BH⁵⁺ at a bond length of 0.25: bounding the mean square distance from the axis from both sides by a moment bootstrap

An electron moves around two fixed nuclei on the z axis: A, of charge 5, at z = −0.125, and B, of charge 1, at z = 0.125. The boron nucleus is A, not B. The electron's distances are a from A and b from B. E is the ground-state energy. In atomic units, without the constant Coulomb energy between A and B,
  H = −∇²/2 + V, with V = −5/a − 1/b.
Take it as known from a trial state that E ≤ −15.9174. The trial state's other means are not bounds, however. The task is to bound the mean square distance from the axis in the exact state, without a basis set.

Use the prolate spheroidal coordinates λ = 4(a + b) and μ = 4(a − b), and let p = λ² − μ², so that λ ≥ 1, −1 ≤ μ ≤ 1 and V = 32μ/p − 48λ/p. The lowest state is unique and has no nodes, so it is a function of λ and μ. With Δ = ∇²,
  |∇λ|² = 64(λ² − 1)/p, |∇μ|² = 64(1 − μ²)/p, ∇λ·∇μ = 0, Δλ = 128λ/p, Δμ = −128μ/p.
The quantity to bound is the mean of O = −1/64 + λ²/64 + μ²/64 − λ²μ²/64. In the trial state, which comes from a large variational calculation, this mean is about 0.068 (computed).

Let ψ be the lowest state, ⟨X⟩ the mean of X with weight |ψ|², and g = ∇ ln ψ. For any function f, ⟨f(H − E)⟩ = 0, which after integrating by parts reads
  ⟨f|g|²/2 + f(V − E) − Δf/4⟩ = 0.
For any vector field Y, integrating by parts gives
  ⟨Y·g + div Y/2⟩ = 0,
where div(h∇v) = ∇h·∇v + hΔv. Here Y and ∇f must stay bounded near the charges, have no jumps, and grow at most like a power, so that no boundary term is left. The bootstrap keeps a few of these identities, forgets that they come from a wave function, and allows any probability distribution of the configuration and of g that satisfies them. The bound is the most extreme mean of any allowed distribution. An identity that this distribution already satisfies can't improve it alone. One that it violates may not either, if other distributions tie with it. To prove a bound, add the identities with multipliers, so that f and Y become sums. Completing the square in g gives
  ⟨f(V − E) − Δf/4 + div Y/2 − |Y|²/(2f)⟩ ≤ 0, provided that f ≥ 0.
As f ≥ 0, this stays true with E raised to −15.9174. Call the function in these brackets U. Then if O + U ≥ C everywhere, ⟨O⟩ ≥ C, and if O − U ≤ C everywhere, ⟨O⟩ ≤ C. “Proved” means that this was verified rigorously for all configurations by Bernstein subdivision. Proved bounds are rounded outwards. Limits are for ε → 0⁺, and a vanishing probability can still add to a mean that is large there. The distributions are rounded, so they meet even the kept identities only to within about 3% of their terms.

Each round scans a list of 26 simple identities for single additions, taking each f with its matching Y. It also looks for groups, by adding all the identities up to some degree and, if they gain, dropping the least useful in turn. It sets aside additions that gain too little, are numerically doubtful, or would bring more than 6 new identities or 14 in all. Of the rest it keeps the one with the largest estimate of ln(old gap/new gap)/(n + 1), even if another has a better bound. Here n is the number of identities added, and the gap is to the trial state's mean of O. Any other additions shown are picked afterwards, and only if their bounds are worse and don't nearly tie. The tests on the distributions also come afterwards, and play no part in the choice.

First the lower bound. Start with (1) and (2):
  (1) f = 1: ⟨|g|²⟩/2 + 32⟨μ/p⟩ − 48⟨λ/p⟩ − E = 0.
  (2) Y = ∇λ: ⟨∇λ·g⟩ + 64⟨λ/p⟩ = 0.
These alone give nothing beyond the range of O itself (computed).

Round 1. Some of the candidate identities:
  (3) Y = ∇μ: ⟨∇μ·g⟩ − 64⟨μ/p⟩ = 0.
  (4) Y = μ∇μ: ⟨μ∇μ·g⟩ + 32⟨1/p⟩ − 96⟨μ²/p⟩ = 0.
  (5) Y = μ²∇λ: ⟨μ²∇λ·g⟩ + 64⟨λμ²/p⟩ = 0.
  (6) Y = μ²∇μ: ⟨μ²∇μ·g⟩ + 64⟨μ/p⟩ − 128⟨μ³/p⟩ = 0.
  (7) Y = λ∇μ: ⟨λ∇μ·g⟩ − 64⟨λμ/p⟩ = 0.
Adding identities to those kept so far would give (computed):
  (3), (4), (5) and (6): ⟨O⟩ ≥ 0.022
  (7): no gain (meaning under about 1% of what is left to gain)
  (3): no gain
Keep (3), (4), (5) and (6). Leaving one of them out would give, for example (computed):
  (3), (4) and (6) alone: ⟨O⟩ ≥ 0.001
  (3), (4) and (5) alone: ⟨O⟩ ≥ 0.018
With f = 0.0168 and Y = (0.0137 − 0.003μ²)∇λ + (0.009 − 0.0025μ − 0.0006μ²)∇μ, ⟨O⟩ ≥ 0.021 is proved.
The allowed distribution with the smallest ⟨O⟩ is about this one (computed), which no wave function has:
  probability 0.651 at λ = 1.81, μ = −0.27 (0.19 from A), with g = −0.802∇λ − 0.573∇μ
  probability 0.26 at λ = 2.06, μ = −1 (on the axis, 0.13 from A), with g = −0.637∇λ − 0.649∇μ
  probability 0.089 at λ = 2.07, μ = 1 (on the axis, 0.13 from B), with g = −0.637∇λ − 0.351∇μ

Round 2. Some of the candidate identities, tested on this distribution with E = −15.9174:
  (7) as above.
    Here the left side is −12.5 + 13.3 ≈ 0.8.
  (8) f = λ: ⟨λ|g|²⟩/2 − 32⟨λ/p⟩ − 48⟨λ²/p⟩ + 32⟨λμ/p⟩ − E⟨λ⟩ = 0.
    Here the left side is 30.2 − 18.9 − 53.9 − 6.7 + 30.2 ≈ −19.1.
  (9) f = λ²: ⟨λ²|g|²⟩/2 + 32⟨1/p⟩ − 96⟨λ²/p⟩ − 48⟨λ³/p⟩ + 32⟨λ²μ/p⟩ − E⟨λ²⟩ = 0.
    Here the left side is 57 + 10 − 108 − 103 − 13 + 58 ≈ −99.
  (10) Y = μ∇λ: ⟨μ∇λ·g⟩ + 64⟨λμ/p⟩ = 0.
    Here the left side is 13.4 − 13.3 ≈ 0.1.
  (11) Y = λμ∇μ: ⟨λμ∇μ·g⟩ + 32⟨λ/p⟩ − 96⟨λμ²/p⟩ = 0.
    Here the left side is 3.4 + 18.9 − 23.8 ≈ −1.5.
  (12) Y = λ∇λ: ⟨λ∇λ·g⟩ + 96⟨λ²/p⟩ − 32⟨1/p⟩ = 0.
    Here the left side is −72 + 108 − 10 ≈ 26.
Adding identities to those kept so far would give (computed):
  (7): no gain
  (10): no gain
  (7), (8), (9) and (11): ⟨O⟩ ≥ 0.040
  (8) and (12): no gain
Keep (7), (8), (9) and (11). Leaving one of them out would give, for example (computed):
  (7), (8) and (9) alone: ⟨O⟩ ≥ 0.032
  (7), (8) and (11) alone: ⟨O⟩ ≥ 0.023
With f = 0.1756 − 0.0056λ + 0.0005λ² and Y = (0.1169 − 0.0091μ²)∇λ + (0.0926 − 0.003λ − 0.0226μ + 0.004λμ − 0.004μ²)∇μ, ⟨O⟩ ≥ 0.039 is proved.
The allowed distribution with the smallest ⟨O⟩ is about this one (computed), which no wave function has:
  probability 0.552 at λ = 2.38, μ = −0.05 (0.29 from A), with g = −0.708∇λ − 0.522∇μ
  probability 0.18 at λ = 4.94, μ = −1 (on the axis, 0.49 from A), with g = −0.673∇λ − 0.478∇μ
  probability 0.15 at λ = 1.19, μ = −0.44 (0.094 from A), with g = −0.679∇λ − 0.567∇μ
  probability 0.1 at λ = 1.6, μ = −1 (on the axis, 0.075 from A), with g = −0.642∇λ − 0.596∇μ
  probability 0.018 at λ = 1.3, μ = 1 (on the axis, 0.038 from B), with g = −0.637∇λ − 0.398∇μ

Round 3. Some of the candidate identities, tested on this distribution with E = −15.9174:
  (13) Y = λμ²∇λ: ⟨λμ²∇λ·g⟩ + 96⟨λ²μ²/p⟩ − 32⟨μ²/p⟩ = 0.
    Here the left side is −46.5 + 41.4 − 3.9 ≈ −9.0.
  (12) as above.
    Here the left side is −98 + 108 − 10 ≈ 0.
  (14) Y = λ²∇μ: ⟨λ²∇μ·g⟩ − 64⟨λ²μ/p⟩ = 0.
    Here the left side is −23.5 + 26.4 ≈ 2.9.
Adding identities to those kept so far would give (computed):
  (13): ⟨O⟩ ≥ 0.0575
  (12): no gain
  (14): ⟨O⟩ ≥ 0.0424
Keep (13). With f = 0.11816 − 0.005λ + 0.00009λ² and Y = (0.07517 + 0.0016μ² − 0.0027λμ²)∇λ + (0.0609 − 0.002λ − 0.00585μ − 0.003λμ − 0.0025μ²)∇μ, ⟨O⟩ ≥ 0.057 is proved.
The allowed distribution with the smallest ⟨O⟩ is about this one (computed), which no wave function has:
  probability 0.516 at λ = 3.18, μ = −0.51 (0.33 from A), with g = −0.711∇λ − 0.598∇μ
  probability 0.28 at λ = 1.33, μ = −0.19 (0.14 from A), with g = −0.673∇λ − 0.537∇μ
  probability 0.098 at λ = 1.5, μ = −1 (on the axis, 0.063 from A), with g = −0.656∇λ − 0.593∇μ
  probability 0.06 at λ = 1.8, μ = 1 (on the axis, 0.10 from B), with g = −0.657∇λ − 0.398∇μ
  probability 0.046 at λ = 5.8, μ = 1 (on the axis, 0.60 from B), with g = −0.663∇λ − 0.255∇μ

Round 4. Some of the candidate identities, tested on this distribution with E = −15.9174:
  (15) f = μ: ⟨μ|g|²⟩/2 + 32⟨μ/p⟩ − 48⟨λμ/p⟩ + 32⟨μ²/p⟩ − E⟨μ⟩ = 0.
    Here the left side is −4.65 − 3.44 + 8.98 + 4.03 − 4.91 ≈ 0.01.
  (10) as above.
    Here the left side is 11.7 − 12.0 ≈ −0.3.
  (16) f = μ³: ⟨μ³|g|²⟩/2 − 96⟨μ/p⟩ + 192⟨μ³/p⟩ − 48⟨λμ³/p⟩ + 32⟨μ⁴/p⟩ − E⟨μ³⟩ = 0.
    Here the left side is −1.0 + 10.3 − 11.2 + 4.1 + 3.5 − 1.0 ≈ 4.7.
  (17) f = μ²: ⟨μ²|g|²⟩/2 − 32⟨1/p⟩ + 96⟨μ²/p⟩ − 48⟨λμ²/p⟩ + 32⟨μ³/p⟩ − E⟨μ²⟩ = 0.
    Here the left side is 5.1 − 10.3 + 12.1 − 10.8 − 1.9 + 5.5 ≈ −0.3.
  (18) Y = λ²∇λ: ⟨λ²∇λ·g⟩ + 128⟨λ³/p⟩ − 64⟨λ/p⟩ = 0.
    Here the left side is −312 + 353 − 36 ≈ 5.
  (14) as above.
    Here the left side is −24.5 + 23.5 ≈ −1.0.
Adding identities to those kept so far would give (computed):
  (10) and (15): ⟨O⟩ ≥ 0.0580
  (16): ⟨O⟩ ≥ 0.0597
  (17): ⟨O⟩ ≥ 0.0583
  (18): no gain
  (14): no gain
Keep (16). With f = 0.13184 − 0.0054λ + 0.0001λ² + 0.0009μ³ and Y = (0.08366 + 0.0024μ² − 0.003λμ²)∇λ + (0.0659 − 0.0009λ − 0.0068μ − 0.003λμ − 0.002μ²)∇μ, ⟨O⟩ ≥ 0.0594 is proved.

Now the upper bound. Start with (1) and (2).
No bound is found with these alone, so the search first adds (9) and (18).
With f = 0.0012λ² − 0.0001 and Y = (0.003 + 0.0003λ²)∇λ, ⟨O⟩ ≤ 0.216 is proved.

Round 1. Adding identities to those kept so far would give (computed):
  (3): ⟨O⟩ ≤ 0.148
  (4): ⟨O⟩ ≤ 0.129
  (5) and (17): ⟨O⟩ ≤ 0.133
  (12): ⟨O⟩ ≤ 0.191
Keep (4). With f = 0.00148λ² − 0.0012 and Y = (0.0009 + 0.0006λ²)∇λ − 0.0016μ∇μ, ⟨O⟩ ≤ 0.13 is proved.

Round 2. Adding identities to those kept so far would give (computed):
  (10): no gain
  (10) and (15): no gain
  (3) and (8): ⟨O⟩ ≤ 0.106
Keep (3) and (8). Leaving one of them out would give, for example (computed):
  (8) alone: ⟨O⟩ ≤ 0.115
  (3) alone: ⟨O⟩ ≤ 0.121
With f = 0.0176 − 0.003λ + 0.00262λ² and Y = (0.0106 + 0.0014λ²)∇λ + (0.009 − 0.0025μ)∇μ, ⟨O⟩ ≤ 0.107 is proved.
The allowed distribution with the largest ⟨O⟩ is about this one (computed), which no wave function has:
  probability 0.557 at λ = 1.72, μ = −0.62 (0.14 from A), with g = −0.73∇λ − 0.523∇μ
  probability 0.41 at λ = 4, μ = −0.1 (0.49 from A), with g = −0.694∇λ − 0.19∇μ
  probability 0.033 at λ = 1, μ = −0.4 (between A and B, 0.075 from A), with g = −0.697∇λ − 0.581∇μ
  probability 0.12ε at λ = 1 + ε, μ = 1 (at B), with g = −0.697∇λ − 0.377∇μ

Round 3. Some of the candidate identities, tested on this distribution with E = −15.9174:
  (7) as above.
    Here the left side is −10.1 + 12.6 ≈ 2.5.
  (13) as above.
    Here the left side is −13.8 + 30.4 − 4.8 ≈ 11.8.
  (12) as above.
    Here the left side is −102 + 110 − 11 ≈ −3.
Adding identities to those kept so far would give (computed):
  (7): ⟨O⟩ ≤ 0.103
  (13): ⟨O⟩ ≤ 0.091
  (12): ⟨O⟩ ≤ 0.103
Keep (13). With f = 0.0498 − 0.002λ + 0.00178λ² and Y = (0.0321 + 0.00079λ² + 0.002λμ²)∇λ + (0.025 − 0.0033μ)∇μ, ⟨O⟩ ≤ 0.092 is proved.
The allowed distribution with the largest ⟨O⟩ is about this one (computed), which no wave function has:
  probability 0.555 at λ = 2.61, μ = −0.44 (0.27 from A), with g = −0.679∇λ − 0.466∇μ
  probability 0.16 at λ = 2.96, μ = −1 (on the axis, 0.25 from A), with g = −0.756∇λ − 0.476∇μ
  probability 0.16 at λ = 1.53, μ = −0.42 (0.14 from A), with g = −0.677∇λ − 0.518∇μ
  probability 0.064 at λ = 7, μ = 0 (in the midplane), with g = −0.576∇λ − 0.203∇μ
  probability 0.061 at λ = 1, μ = −0.62 (between A and B, 0.048 from A), with g = −0.679∇λ − 0.546∇μ
  probability 0.11ε at λ = 1 + ε, μ = 1 (at B), with g = −0.704∇λ − 0.438∇μ

Round 4. Some of the candidate identities, tested on this distribution with E = −15.9174:
  (11) as above.
    Here the left side is 4.9 + 17.8 − 20.8 ≈ 1.9.
  (6) as above.
    Here the left side is −1.57 − 6.08 + 0.24 ≈ −7.41.
  (12) as above.
    Here the left side is −101 + 110 − 11 ≈ −2.
  (15) as above.
    Here the left side is −7.5 − 3.0 + 10.1 + 4.6 − 8.1 ≈ −3.9.
Adding identities to those kept so far would give (computed):
  (11): ⟨O⟩ ≤ 0.0900
  (6): ⟨O⟩ ≤ 0.0860
  (12): ⟨O⟩ ≤ 0.0889
  (15): ⟨O⟩ ≤ 0.0841
Keep (15). With f = 0.04697 − 0.0025λ − 0.0023μ + 0.002375λ² and Y = (0.0306 + 0.00126λ² + 0.0021λμ²)∇λ + (0.024 − 0.0035μ)∇μ, ⟨O⟩ ≤ 0.085 is proved.

Together, 0.0594 ≤ ⟨O⟩ ≤ 0.085.